Temple and Schur bounds for Mn₄ as a three-armed star

Sites 1, 3, 4 are Mn⁴⁺ (s = 3/2); site 2 is Mn³⁺ (s = 2). H = Σ J Sᵢ·Sⱼ over 3 bonds (model values, cm⁻¹):
J = 45 on 1–3
J = 40 on 1–4
J = 20 on 1–2
Bound E(S), the lowest energy of total spin S, and find the ground state's spin.

Bounds are rounded outwards (lower ones down, upper ones up), and the squared elements w and the terms of Schur's sum are rounded up. Errors and differences come from the printed numbers.

With S(…) summing spins, H is H₀ = 40 S₁·S(3,4) plus V = 20 S₁·S₂ + 5 S₁·S₃. If S(3,4) and S(1,3,4) have spins a and b, H₀ has Kambe's levels ε = −20 a(a+1) + 20 b(b+1) − 75. Piece by piece,
  5 S₁·S(2,3) ≥ −5×(3/2)×(7/2 + 1) = −33.75
  15 S₁·S₂ ≥ −15×(3/2)×(2 + 1) = −67.5
Pairs in several pieces get their full J: 15 + 5 = 20 on 1–2. So V ≥ −33.75 − 67.5 = −101.25.

By Weyl, a sector's nth level is at least its nth ε − 101.25; ρ is this bound for n = 2. Its first Kambe state has ⟨H⟩ = η ≥ E, where each bond of V adds J × projection factors × the dot product of the groups it joins. V's squared elements w to other states follow from 6j symbols, and only nonzero ones are listed. Temple gives E ≥ η − Σw/(ρ − η) if η < ρ. The Schur complement gives E ≥ L if L < ρ and Σ w/(ε − 101.25 − L) ≤ η − L.

S = 7/2, 10 multiplets: (a, b) = (3, 3/2) at ε = −240, (3, 5/2) at −140, (2, 3/2) at −120, (1, 3/2) at −40, …
  η = −240 + 20×(−3/5)×3 + 5×(1/2)×(−6) = −291, and ρ = −241.25.
  To (3, 5/2) at −140: w = 20²×144/25 = 2304
  To (2, 3/2) at −120: w = 5²×63/80 < 19.69
  Temple: E ≥ −291 − 2323.69/49.75 ≥ −337.8.
  Schur: L = −320.4 works, as 2304/79.15 + 19.69/99.15 ≤ 29.11 + 0.2 = 29.31 ≤ 29.4.

S = 5/2, 12 multiplets: (a, b) = (3, 3/2) at ε = −240, (2, 1/2) at −180, (3, 5/2) at −140, (2, 3/2) at −120, …
  η = −240 + 20×(−3/5)×(−1/2) + 5×(1/2)×(−6) = −249, and ρ = −281.25.
  To (3, 5/2) at −140: w = 20²×144/25 = 2304
  To (2, 3/2) at −120: w = 5²×63/80 < 19.69
  Temple fails, as η ≥ ρ.
  Schur: L = −293.5 works, as 2304/52.25 + 19.69/72.25 ≤ 44.1 + 0.28 = 44.38 ≤ 44.5.

S = 3/2, 11 multiplets: (a, b) = (3, 3/2) at ε = −240, (2, 1/2) at −180, (3, 5/2) at −140, (2, 3/2) at −120, …
  η = −240 + 20×(−3/5)×(−3) + 5×(1/2)×(−6) = −219, and ρ = −281.25.
  To (3, 5/2) at −140: w = 20²×84/25 = 1344
  To (2, 3/2) at −120: w = 5²×63/80 < 19.69
  Temple fails, as η ≥ ρ.
  Schur: L = −281.3 works, as 1344/40.05 + 19.69/60.05 ≤ 33.56 + 0.33 = 33.89 ≤ 62.3. Only L < ρ stops L from rising, although V doesn't couple the first state to the second.

S = 1/2, 7 multiplets: (a, b) = (3, 3/2) at ε = −240, (3, 5/2) at −140, (2, 3/2) at −120, (1, 3/2) at −40, …
  η = −240 + 20×(−3/5)×(−9/2) + 5×(1/2)×(−6) = −201, and ρ = −241.25.
  To (3, 5/2) at −140: w = 20²×24/25 = 384
  To (2, 3/2) at −120: w = 5²×63/80 < 19.69
  Temple fails, as η ≥ ρ.
  Schur: L = −249.4 works, as 384/8.15 + 19.69/28.15 ≤ 47.12 + 0.7 = 47.82 ≤ 48.4.

Diagonalization certifies −306.4882 ≤ E(7/2) ≤ −306.4881. Errors from that upper end, relative to η − E ≈ −291 + 306.4881 = 15.4881, with Schur and Ritz keeping the lowest Kambe states exactly:
  Weyl: ≥ −341.25 (224%)
  Temple: ≥ −337.8 (202%)
  1 state: ≥ −320.4 (90%), ≤ −291 (100%)
  2 states: ≥ −306.90 (2.7%), ≤ −305.65 (5.4%)
  3 states: ≥ −306.82 (2.1%), ≤ −305.75 (4.8%)
  5 states: ≥ −306.80 (2.0%), ≤ −305.78 (4.6%)
  9 states: ≥ −306.4892 (<0.01%), ≤ −306.4819 (0.040%)
Second-order perturbation theory, −291 − 2304/100 − 19.69/120 ≈ −314.2, is too low by 50% of η − E.

For other spins Weyl gives E(9/2) ≥ −241.25 from (3, 5/2), E(11/2) ≥ −101.25 from (3, 7/2), E(13/2) ≥ 78.75 from (3, 9/2). So S = 7/2 is lowest, by between −293.5 + 306.4881 = 12.9881 and −249 + 306.4882 = 57.4882 cm⁻¹.